The Neumann gap of a polyomino of 19 squares

· · · · A ·
· B · C D ·
E F G H I J
· K L M · N
O P Q R · ·
· · · S · ·

With ∂ψ/∂n = 0 on the boundary of these 19 unit squares, the continuum −∇² has λ₁ = 0. Bound λ₂. Does the Payne–Weinberger bound for convex regions survive?

Bounds are rounded outwards (lower ones down, upper ones up). Widths and ratios come from the printed bounds.

Let m be the mean of ψ on a square. Over adjacent pairs, Σ(m − m′)² ≤ ∫|∇ψ|², and the variance within the squares is at most ∫|∇ψ|²/π². Adding the variances between and within them gives 1/λ₂ ≤ 1/a + 1/π², where a is the gap of the squares' graph Laplacian.

Dropping DI, FK, GL, PQ and QR leaves a tree. Join every pair of squares by its path. By Cauchy–Schwarz, 19/a is at most the largest total length of the paths through one link.

link | smaller side | sizes | each side's summed distances to it | total length
HM | KLMOPQRS | 8, 11 | 15, 21 | 8×11 + 11×15 + 8×21 = 421
LM | KLOPQ | 5, 14 | 7, 35 | 5×14 + 14×7 + 5×35 = 343
GH | BEFG | 4, 15 | 5, 35 | 4×15 + 15×5 + 4×35 = 275
KL | KOP | 3, 16 | 3, 50 | 3×16 + 16×3 + 3×50 = 246
FG | BEF | 3, 16 | 2, 50 | 3×16 + 16×2 + 3×50 = 230
CH | ACD | 3, 16 | 3, 38 | 3×16 + 16×3 + 3×38 = 210
HI | IJN | 3, 16 | 3, 38 | 3×16 + 16×3 + 3×38 = 210
KP | OP | 2, 17 | 1, 66 | 2×17 + 17×1 + 2×66 = 183
CD | AD | 2, 17 | 1, 54 | 2×17 + 17×1 + 2×54 = 159
IJ | JN | 2, 17 | 1, 54 | 2×17 + 17×1 + 2×54 = 159
MR | RS | 2, 17 | 1, 44 | 2×17 + 17×1 + 2×44 = 139
OP | O | 1, 18 | 0, 83 | 18 + 83 = 101
AD | A | 1, 18 | 0, 71 | 18 + 71 = 89
JN | N | 1, 18 | 0, 71 | 18 + 71 = 89
BF | B | 1, 18 | 0, 67 | 18 + 67 = 85
EF | E | 1, 18 | 0, 67 | 18 + 67 = 85
RS | S | 1, 18 | 0, 61 | 18 + 61 = 79
LQ | Q | 1, 18 | 0, 55 | 18 + 55 = 73

So a ≥ 19/421 and λ₂ ≥ 0.0449. The full Laplacian has the diagonal (1, 1, 2, 3, 1, 4, 3, 4, 3, 2, 3, 4, 3, 1, 1, 3, 3, 3, 1). With 0.153 taken off it, the pivots are 0.847, 0.847, 1.85, 1.12, 0.847, 1.49, 2.17, 2.59, 1.11, 0.945, 1.87, 2.06, 0.476, −1.94, 0.847, 1.02, 0.964, 1.22, 0.030. Only N's is negative, so a > 0.153 and λ₂ ≥ 0.150. From above, try a bilinear ψ with these corner values:

  ·   ·   ·   ·  18  17   ·
  · −10 −11  12  15  17   ·
−12 −11  −8   4  12  17  22
−12 −11  −8  −2   6  20  23
−14 −12 −10  −6  −5  24  24
−14 −13 −11  −9  −9   ·   ·
  ·   ·   · −10 −10   ·   ·

Summed from A to S, ∫|∇ψ|² = (24 + 28 + 388 + 96 + 6 + 54 + 576 + 600 + 636 + 124 + 52 + 208 + 508 + 60 + 16 + 30 + 82 + 76 + 6)/6 = 595, ∫ψ² = (10110 + 3610 + 4348 + 8418 + 4764 + 3276 + 720 + 1200 + 7104 + 15190 + 3808 + 1624 + 352 + 18660 + 6328 + 4776 + 2956 + 1930 + 3252)/36 = 17071/6 and ∫ψ = 5/4. Without its mean, ψ gives λ₂ ≤ 0.210. On triangles of diameter h, Crouzeix–Raviart elements with Liu's correction, and conforming linear ones, give these lower and upper bounds:

h | edges | lower | upper | width/upper | time
1 | 129 | 0.164 | 0.214 | 23% | 8 ms
1/2 | 486 | 0.178 | 0.198 | 10% | 20 ms
1/4 | 1884 | 0.1839 | 0.1914 | 3.9% | 30 ms
1/8 | 7416 | 0.1861 | 0.1891 | 1.6% | 0.3 s (also bounding λ₃ to λ₆)

The farthest corners are 5 apart across and 5 in height. For a convex region, Payne and Weinberger would give λ₂ ≥ π²/50 = 0.197. Here that is false: it is 1.04 times the upper bound 0.1891.